Can H₉⁸⁺ as a capped square antiprism hold together at any size?

Nuclei 1–4 (charge 1) are at height z = 0.5a, 0.7a from the z axis, at azimuths 0°, 90°, 180° and 270°; nuclei 5–8 (charge 1) are at height z = −0.5a, 0.7a from the z axis, at azimuths 45°, 135°, 225° and 315°; nucleus 9 (charge 1) is at (0,0,1.5a). They are held fixed. An electron in ℝ³, at distances r₁, …, r₉ from them, has H = −½Δ − 1/r₁ − … − 1/r₉ in atomic units. Does its ground energy E(a), plus the nuclear repulsion, ever fall below hydrogen's −0.5? If the charges are multiplied by t, below which t* does some size fall under the scaled atom's −0.5t²?

Bounds are rounded outwards (lower ones down, upper ones up), with coefficients of −1/a² rounded up and sizes after "up to" rounded down. The gap comes from the printed bounds.

The point group C₄v makes the sites within {1–4} and {5–8} equivalent. The repulsion is u/a with u = 8/0.990 + 8/1.13 + 4/1.22 + 4/1.4 + 8/1.63 + 4/2.12, which with exact distances is between 28 and 28.1. So H₉⁸⁺ can be bound only where B = a(−0.5 − E) exceeds u.

Large a. For any vector field F, ‖∇ψ + Fψ‖² ≥ 0 shows that E is above the least value of W = potential + ½div F − ½F². Take F radial, of size Z(1 − r²/(0.49a)²), within 0.49a of each nucleus Z, and zero elsewhere. There the other charges Z′, at distances xa, attract by at most Φ/a + Gr/a², with Φ = Σ Z′/x and G = Σ Z′/(x(x − 0.49)). So W ≥ −Z²/2 − Φ/a − Gr/a² + (Z²r²/2 − 2Zr)/(0.49a)². Minimizing over r leaves −Z²/2 − Φ/a − (2 + 0.2401G/Z)²/(0.4802a²). Outside, W is harmonic, and it jumps up on leaving a sphere, so it is no lower. With exact distances and Φ and G rounded up, E is above the least of these:
site 1: Φ = 2/0.990 + 2/1.13 + 1/1.22 + 1/1.4 + 2/1.63 ≈ 6.55 and G = 2/(0.990×0.4999) + 2/(1.13×0.644) + 1/(1.22×0.731) + 1/(1.4×0.91) + 2/(1.63×1.14) ≈ 9.76, giving −0.5 − 6.55/a − 39.3/a²;
site 5: Φ = 2/0.990 + 2/1.13 + 1/1.4 + 2/1.63 + 1/2.12 ≈ 6.2 and G = 2/(0.990×0.4999) + 2/(1.13×0.644) + 1/(1.4×0.91) + 2/(1.63×1.14) + 1/(2.12×1.63) ≈ 8.92, giving −0.5 − 6.2/a − 35.8/a²;
site 9: Φ = 4/1.22 + 4/2.12 ≈ 5.17 and G = 4/(1.22×0.731) + 4/(2.12×1.63) ≈ 5.65, giving −0.5 − 5.17/a − 23.5/a².

Small a. E rises with a (Lieb–Simon) from the united atom's −40.5, so B ≤ u up to a = 28/40 ≥ 0.7. Birman–Schwinger floors carry that on. They keep one shell of Sturmians a site, and overstate the attraction by giving all later shells the next one's strength, 1/2:
E(0.7) ≥ −13.8 covers a ≤ 28/13.3, so up to 2.1.
From 2.1 on, the large-a formula gives B ≤ 25.3 ≤ 28. So no size of this H₉⁸⁺ is bound. It takes one step with one shell (10 ms) and one step with 2 shells (10 ms).

Charges times t, at size a/t, have t² times the energy and t³ times the repulsion, so t* = sup B/u. (Below it the cluster beats one atom and bare nuclei, though it may still break up in other ways.) The floors below use 13 shells, or where starred Neumann bracketing with a sphere around each nucleus. Between rows E rises, and a²E lies above its chord, being a minimum of functions linear in a. That gives a ceiling on B throughout the stretch from the row before. The last column, from Gaussians, is uncertified.
a | E ≥ | B ≤ | B ≤, throughout | B ≈
0.5 | −13.09 | 6.30 | 6.55 | 6.29
1 | −7.758 | 7.26 | 7.26 | 7.26
1.5 | −5.552 | 7.58 | 7.58 | 7.57
2 | −4.337 | 7.68 | 7.68 | 7.67
2.5 | −3.567 | 7.67 | 7.69 | 7.66
3 | −3.035 | 7.61 | 7.67 | 7.60
4 | −2.351 | 7.41 | 7.61 | 7.38
5 | −1.938 | 7.19 | 7.41 | 7.13
6 | −1.674 | 7.05 | 7.19 | 6.91
8 | −1.406 | 7.25 | 7.26 | 6.65
10 | −1.299 | 7.99 | 7.99 | 6.58
12 | −1.256 | 9.08 | 9.08 | 6.56
15 | −1.095* | 8.93 | 9.10 | 6.55
20 | −0.9225* | 8.45 | 8.94 | 6.54
Beyond 20, the large-a formula gives B ≤ 8.52. At a = 2 a Sturmian trial function has E ≤ −4.332, so B reaches 7.66. The ceiling 9.1 comes from 12 ≤ a ≤ 15, where B is really about 6.55, so most of the slack there is in the floors. So 7.66/28.1 ≤ t* ≤ 9.1/28, or t* is in [0.272, 0.325], a gap of 19% of the lower end.